A band-filling lower bound for the Hubbard model on the two-leg ladder at n = 1/4

Spin-½ electrons move on an infinite one-dimensional lattice with sites A and B in each cell. Each cell's bonds, with the far end's cell offset in brackets, are of two types:
  α (legs): A–A(1), B–B(1), with t = 1
  β (rungs): A–B, with t = 0.5
Each site has three bonds.

  H = −Σ_bonds t T_ij + Σ_sites U d_i,

with T_ij = Σ_σ (c†_iσ c_jσ + h.c.), n_i = n_i↑ + n_i↓ and d_i = n_i↑ n_i↓. Here U = 4. There are n = 1/4 electrons per site, or 1/2 per cell, and e is the ground-state energy per site. How well does Pauli's principle for the Hubbard operators bound e?

Bounds are rounded outwards (lower ones down, upper ones up). Gaps and percentages come from the printed numbers.

All sites are equivalent, so a ground state averaged over lattice symmetries and spin rotations has ⟨n_iσ⟩ = 1/8. Split c_σ into ξ_σ = c_σ(1 − n_−σ) and η_σ = c_σ n_−σ. Their mean anticommutators are 7/8 and 1/8, with no cross term. On a site Σ_σ η†η = 2d and ξ†η = 0, so for any μ and λ, H − μN is a quadratic form in (ξ, η). Each level ε of the hopping matrix gives it the block [[ε − μ, ε − λ], [ε − λ, ε − μ + 2]]. Since 0 ≤ A†A ≤ {A, A†} for any sum A of these operators, the matching block of occupations lies between 0 and diag(7/8, 1/8). Its least energy f is the sum of the negative eigenvalues of that diagonal matrix times the form's block. They solve E² − τE + D = 0, with τ the product's trace and D its determinant. With both spins,
  e ≥ 0.25μ + 2 avg f(ε),
where avg is the mean over the levels.

At wave number k the levels solve ε² + (4 cos k)ε + 1.75 + 2 cos 2k = 0. Let w sum the products of t over the walks of j steps from A to each site. By j:
    1: 1 on A(−1), A(1); 0.5 on B. Σw² = 2.25.
    2: 2.25 on A; 1 on A(−2), B(−1), B(1), A(2). Σw² = 9.0625.
    3: 3.75 on A(−1), A(1); 3.125 on B; 1.5 on B(−2), B(2); 1 on A(−3), A(3). Σw² = 44.390625.
    4: 9.0625 on A; 6.5 on B(−1), B(1); 5.5 on A(−2), A(2); 2 on B(−3), B(3); 1 on A(−4), A(4). Σw² = 60705/256.
The moment M_j = avg ε^j is (−1)^j w at the start, and M_2j = Σw². So M_2 = 2.25, M_4 = 9.0625, M_6 = 44.390625 and M_8 = 60705/256, and odd ones vanish.

A site's |t| add up to 2.5, so x = ε/2.5 lies in [−1, 1], and any polynomial p(x) ≤ f there gives a bound. It suffices that p ≤ 0, p ≤ τ and p² − τp + D ≥ 0, which exact root isolation confirms. The mean of x^j is M_j/2.5^j, shown rounded where it is long.
  μ = −2.5, λ = −2.5: τ = ε + 2.75, D = 0.21875ε + 0.546875, p = −0.001, and −0.625 + 2(−0.001) gives e ≥ −0.6270.
  μ = −1.8, λ = −2.4: τ = ε + 2.05, D = 0.0875ε + 0.118125, p = −0.375x⁴ + 0.351x³ + 0.058x² − 0.066x − 0.014, and −0.45 + 2(−0.014 + 0.058 × 0.36 − 0.375 × 0.232) gives e ≥ −0.6103.
  μ = −1.9, λ = −2.3: τ = ε + 2.15, D = 0.13125ε + 0.231875, p = −0.23x⁶ + 0.399x⁵ − 0.096x⁴ − 0.124x³ + 0.043x² + 0.01x − 0.004, and −0.475 + 2(−0.004 + 0.043 × 0.36 − 0.096 × 0.232 − 0.23 × 0.18182) gives e ≥ −0.5803.
For the last, with each entry rounded from its exact value:
ε | τ | D | roots | f | p
−2.5 | −0.350 | −0.096 | −0.531, 0.181 | −0.531 | −0.572
−1.875 | 0.275 | −0.014 | −0.045, 0.320 | −0.045 | −0.101
−1.25 | 0.900 | 0.068 | 0.083, 0.817 | 0 | −0.005
−0.625 | 1.525 | 0.150 | 0.106, 1.419 | 0 | −0.003
0 | 2.150 | 0.232 | 0.114, 2.036 | 0 | −0.004
0.625 | 2.775 | 0.314 | 0.118, 2.657 | 0 | −0.001
1.25 | 3.400 | 0.396 | 0.121, 3.279 | 0 | −0.001
1.875 | 4.025 | 0.478 | 0.122, 3.903 | 0 | −0.001
2.5 | 4.650 | 0.560 | 0.124, 4.526 | 0 | −0.002

Upper bounds come from trial states. Uncorrelated sites, filled at random so as to minimize just the on-site terms, have energy 0. A Hartree–Fock state with no appreciable local spins and about equal densities on all sites gives e ≤ −0.5126. Matrix-product states of bond dimension 16, 40 and 100 give e ≤ −0.5383, −0.5415 and −0.5420. A gap is the distance from a lower bound to −0.5420, relative to the energy 0.5420 gained over the uncorrelated sites.

Higher degrees use longer walks:
highest degree allowed | μ | λ | lower bound | gap | seconds
2 | −2.5 | −2.5 | −0.6270 | 16% | 0.3
4 | −1.8 | −2.4 | −0.6103 | 13% | 0.2
6 | −1.9 | −2.3 | −0.5803 | 7.1% | 0.2
8 | −1.81 | −2.29 | −0.5754 | 6.2% | 0.3
12 | −1.81 | −2.23 | −0.5685 | 4.9% | 0.4
16 | −1.8 | −2.2 | −0.5662 | 4.5% | 0.5
24 | −1.8 | −2.17 | −0.5649 | 4.2% | 0.8

Bounding the two parts of H separately gives −0.5768 for the free band (at degree 24) and 0 for the on-site term, a gap of 6.4%. The table's last row closes 34% of that. With λ = μ, so that no multiple of ξ†η = 0 is added to H − μ Σ c†c, degree 24 gives −0.5720 in place of −0.5649.

Anderson's bound instead spreads one cell of H − μN over equivalent terms of an operator h on the sites A0 B0 A1 B1 A2 B2, numbered from 1, and takes its lowest level over all particle numbers. Sites are named by position, so B1 is site B of cell 1. The best weights, at μ = −2.13, round to
  h = −2(T_13 + T_24 + T_35 + T_46)/4 − 0.17(T_12 + T_56)/2 − 0.33 T_34 + 3.53(d_1 + d_2 + d_5 + d_6)/4 + 4.47(d_3 + d_4)/2 + 1.95(n_1 + n_2 + n_5 + n_6)/4 + 2.31(n_3 + n_4)/2.
With 0, 1, 2, … electrons the lowest levels are about 0.00, −0.124, −0.126, 0.20, 0.60, 1.36, 2.23, 3.48, 4.83, 6.85, 9.10, 12.60, 16.52. The proved minimum gives e ≥ [−0.1263 − 2.13 × 0.5]/2 ≥ −0.5957. A separate certificate, not shown, has less rounded coefficients, and its own minimum over all particle numbers gives −0.5952.
Below, U varies, and new upper bounds are from mean-field states.
U | separate parts | degree 24 | cluster | upper bound
1 | −0.5768 | −0.5684 | −0.6135 | −0.5595
2 | −0.5768 | −0.5661 | −0.6054 | −0.5439
4 | −0.5768 | −0.5649 | −0.5952 | −0.5420
8 | −0.5768 | −0.5640 | −0.5854 | −0.4814
16 | −0.5768 | −0.5633 | −0.5782 | −0.4785
The cluster never beats the degree-24 bound here.

Result: −0.5649 ≤ e ≤ −0.5420, a gap of 4.2%. The lower bound comes from band filling at degree 24, by a separate certificate that is not shown. The best mean-field energy found, −0.5126, is too high by 0.0294 to 0.0523.